Proving the ground-state spin of a seven-site cluster with 13 bonds as a site energy varies

The seven sites have one orbital each, and the 13 bonds are 1–2–3–4–5, 1–3, 1–4, 1–5, 1–6, 2–4, 2–5, 2–6, 2–7 and 4–6. The Hamiltonian is H = −t Σ hᵢⱼ + U Σ nᵢ↑nᵢ↓, where hᵢⱼ = Σσ (c†ᵢσ cⱼσ + h.c.) hops along a bond. Here t = −1 and U = 4, so energies are in units of |t|.

Let H(λ) be this Hamiltonian with the energy of site 7 lowered by λ. E(S) is the finite model's lowest energy with four electrons and total spin S. Which spin is lowest at each point of 0 ≤ λ ≤ 1.5?

Lower bounds are rounded down, intervals where the spin is proved are rounded inwards, and those that contain a crossing outwards. Percentages come from the printed intervals.

Values on a grid prove nothing in between, but each E is a minimum of functions linear in λ, and so is concave. It therefore lies above the chord through any two lower bounds, between their points, and below the straight line ⟨H(λ)⟩ of any one trial state, whose slope is that state's occupation of the shifted sites, with a minus sign. The lower bounds below come from verified Cholesky factorizations (the numbers of multiplets are 196 for S = 0 and 210 for S = 1; 0.1 s in all), and the lines from the lowest state at each point, rounded upwards.

λ | E(0) ≥ | line above E(0) | E(1) ≥ | line above E(1) | other spins ≥
0 | −5.7786 | −5.7785 − 0.7025λ | −5.9234 | −5.9233 − 0.3862λ | −4.6620
0.48 | −6.1444 | −5.7529 − 0.8153λ | −6.1442 | −5.8866 − 0.5366λ | −4.8048
0.5 | −6.1607 | −5.751 − 0.8192λ | −6.1550 | −5.8834 − 0.5431λ | −4.8119
1.5 | −7.0582 | −5.616 − 0.9614λ | −6.8446 | −5.6246 − 0.8132λ | −5.7018

The lines above E(0) from λ = 0.5 and 1.5 meet at λ ≈ 0.94937, at a height of −6.5287. The nearest rival chord, under E(1), is at −6.4649 there and clears both ends too, so S = 0 on that whole interval. The points were chosen one at a time, each near the middle of a long stretch that was still open. Using every interval's chords and the lines from its two ends, they decide this much:

point added | proved | share of the range left open
0 and 1.5 | S = 1 on (0, 0.3); S = 0 on (0.89, 1.5) | 39%
0.5 | S = 1 on (0, 0.473); S = 0 on (0.485, 1.5) | 0.80%
0.48 | S = 1 on (0, 0.4789); S = 0 on (0.4799, 1.5) | 0.067%

The triplet and the singlet cross somewhere in 0.4789 ≤ λ ≤ 0.4799. At λ = 0.48 their lines' slopes are −0.5366 and −0.8153, so raising λ favours the singlet.